Ground-state bootstrap of an anharmonic well in a magnetic field

A spinless particle of unit mass and charge moves in ℝ², with ħ = 1, in a uniform field B = 4 across the plane. H = ½(p − A)² + V, with A = ½B(−y, x) and
  V = (x² − 2)² − 0.25x + 0.25y² + 0.5x²y².
Bound the ground energy E₀ on both sides.

Bounds, including those on V and trial energies, are rounded outwards (lower ones down, upper ones up). Widths, growth factors and percentages come from the printed numbers, and keep two significant digits.

Expanded,
  H = 0.5p_x² + 0.5p_y² − 2xp_y + 2yp_x + x⁴ + 0.5x²y² − 2x² + 2.25y² − 0.25x + 4.
Means are averaged over the symmetry y → −y with complex conjugation. The equations of motion are
  i[H, x] = p_x + 2y
  i[H, y] = p_y − 2x
  i[H, p_x] = 2p_y − 4x³ − xy² + 4x + 0.25
  i[H, p_y] = −2p_x − x²y − 4.5y
and stationarity gives
  O = y: ⟨p_y⟩ − 2⟨x⟩ = 0
  O = p_x: 2⟨p_y⟩ − 4⟨x³⟩ − ⟨xy²⟩ + 4⟨x⟩ + 0.25 = 0
  O = xy: ⟨xp_y⟩ + ⟨yp_x⟩ − 2⟨x²⟩ + 2⟨y²⟩ = 0
  O = xp_x: ⟨p_x²⟩ + 2⟨xp_y⟩ + 2⟨yp_x⟩ − 4⟨x⁴⟩ − ⟨x²y²⟩ + 4⟨x²⟩ + 0.25⟨x⟩ = 0
  O = yp_y: ⟨p_y²⟩ − 2⟨xp_y⟩ − 2⟨yp_x⟩ − ⟨x²y²⟩ − 4.5⟨y²⟩ = 0
No operator lowers the ground energy, so ⟨O†[H, O]⟩ ≥ 0:
  O = x − iy: −⟨xp_y⟩ + ⟨yp_x⟩ + 2⟨x²⟩ + 2⟨y²⟩ + 1 ≥ 0
  O = p_x + ip_y: −2⟨p_x²⟩ − 2⟨p_y²⟩ + 4⟨x³p_y⟩ − ⟨x²yp_x⟩ + ⟨xy²p_y⟩ − 4⟨xp_y⟩ − 4.5⟨yp_x⟩ − 0.25⟨p_y⟩ + 6.5⟨x²⟩ + 0.5⟨y²⟩ + 0.25 ≥ 0
  O = p_x − ip_y: 2⟨p_x²⟩ + 2⟨p_y²⟩ − 4⟨x³p_y⟩ + ⟨x²yp_x⟩ − ⟨xy²p_y⟩ + 4⟨xp_y⟩ + 4.5⟨yp_x⟩ + 0.25⟨p_y⟩ + 6.5⟨x²⟩ + 0.5⟨y²⟩ + 0.25 ≥ 0
  O = p_x − ix: −⟨p_x²⟩ + 2⟨xp_y⟩ − 2⟨yp_x⟩ − 4⟨x⁴⟩ − ⟨x²y²⟩ + 10⟨x²⟩ + 0.5⟨y²⟩ + 0.25⟨x⟩ − 1.5 ≥ 0
  O = p_y − iy: −⟨p_y²⟩ + 2⟨xp_y⟩ − 2⟨yp_x⟩ − ⟨x²y²⟩ + 0.5⟨x²⟩ − 4.5⟨y²⟩ + 2.75 ≥ 0
Products of x and p are Weyl-ordered.

The lowest Landau level and V ≥ −0.356, which a sum of squares proves, give E₀ ≥ 1.644. With mixed moments, H equals 1.95 + v†Gv, where the positive pivots of G's Gaussian elimination show that it is a sum of squares:
  v = (p_y, ip_x, ixy, x², iy, x, 1), G = [0.5, −0.4868, −0.0103, 0, −1.048, −1, 0; −0.4868, 0.5, 0, 0.1195, 1, 0.9765, −0.2394; −0.0103, 0, 0.5, −0.0499, 0, 0.0196, 0.1; 0, 0.1195, −0.0499, 1, −0.1006, 0, −2.002; −1.048, 1, 0, −0.1006, 2.25, 2.094, 0.201; −1, 0.9765, 0.0196, 0, 2.094, 2.004, −0.00035; 0, −0.2394, 0.1, −2.002, 0.201, −0.00035, 4.0745], pivots ≈ 0.50, 0.026, 0.50, 0.45, 0.036, 0.0033, 0.066
So E₀ ≥ 1.95.

By themselves, squares O†O with O above weight 2 add nothing, since their leading terms can't cancel. They count in the rows that impose both ⟨O†O⟩ ≥ 0 and ⟨O†[H, O]⟩ ≥ 0. The weights are 1 for x and y and 2 for each momentum. The table has the least and greatest ⟨H⟩ that the constraints allow, for all O up to a weight, from exactly checked semidefinite duals. The width between them is relative to E₀ − min V ≈ 3.35.

constraints | free moments | lower | upper | width | seconds
squares only | 16 | 2.03 | none | — | 0.03
both, weight 2 | 13 | 2.03 | 4.89 | 0.85 | 0.05
both, weight 3 | 27 | 2.9887 | 4.73 | 0.52 | 0.1
both, weight 4 | 43 | 2.99717914 | 3.64 | 0.19 | 0.6
both, weight 5 | 70 | 2.99717925 | 3.63 | 0.19 | 3
both, weight 6 | 99 | 2.99717925 | 3.63 | 0.19 | 21
both, weight 7 | 143 | 2.99717925 | 2.9983 | 3.3×10⁻⁴ | 180

A trial state with 46 oscillator states a mode gives E₀ ≤ 2.99717926. With constraints left out at weight 5, and a looser tolerance that alone can cost up to 3×10⁻⁸, each bound's distance from the opposite end of the best interval, [2.99717925, 2.99717926], grows by the factor in brackets:

restriction | lower | upper
momenta appear in no product | 2.89 (×1.1×10⁷) | 4.81 (×2.9)
no product of two momenta | 2.99717883 (×43) | 3.64 (×1.0)
no O above weight 2 mixes variables | 2.99698 (×20000) | 4.20 (×1.9)
⟨O†[H, O]⟩ ≥ 0 only to weight 4, stationarity kept | 2.99717913 (×13) | 3.64 (×1.0)
⟨O†O⟩ only to weight 4 | 2.99717924 (×2.0) | 3.63 (×1.0)

With ⟨H⟩ at most the trial state's energy, the constraints bound other means, beside uncertified values.

mean of | certified at weight 5 | an optimum with squares only
L = xp_y − yp_x | [3.43218, 3.43219] | 3.28
x² + y² | [2.02886, 2.02887] | 2.13
x | [1.28619, 1.28620] | 0.015
x² − y² | [1.50276, 1.50278] | 1.87
(x² + y²)² | [4.95922, 4.95923] | not fixed

The trial states (x + iy)ᵐ exp(−(x² + y²)/4v) have energies
  m = 0: 0.25/v + 4 + 0.25v + 3.5v² ≤ 5.220 at v = 0.32
  m = 1: 0.5/v + 2 + 0.5v + 10.5v² ≤ 4.749 at v = 0.28
  m = 2: 0.75/v + 0.75v + 21v² ≤ 4.500 at v = 0.26
  m = 3: 1/v − 2 + v + 35v² ≤ 4.423 at v = 0.24
  m = 4: 1.25/v − 4 + 1.25v + 52.5v² ≤ 4.498 at v = 0.22
At B = 0, weight 5 and a trial state put the ground energy in [2.26466, 2.26481], so the diamagnetic shift is in [0.732369, 0.732520]. Keeping the zero-field state adds B²⟨x² + y²⟩/8 ≈ 4.00, which is 450% above the shift's upper bound. In other fields, at weight 5:

B | E₀ | ⟨xp_y − yp_x⟩
2 | [2.477, 2.574] | [1.603, 1.627]
6 | [3.69, 4.35] | [5.02, 5.35]
8 | [4.49, 5.16] | [6.91, 7.32]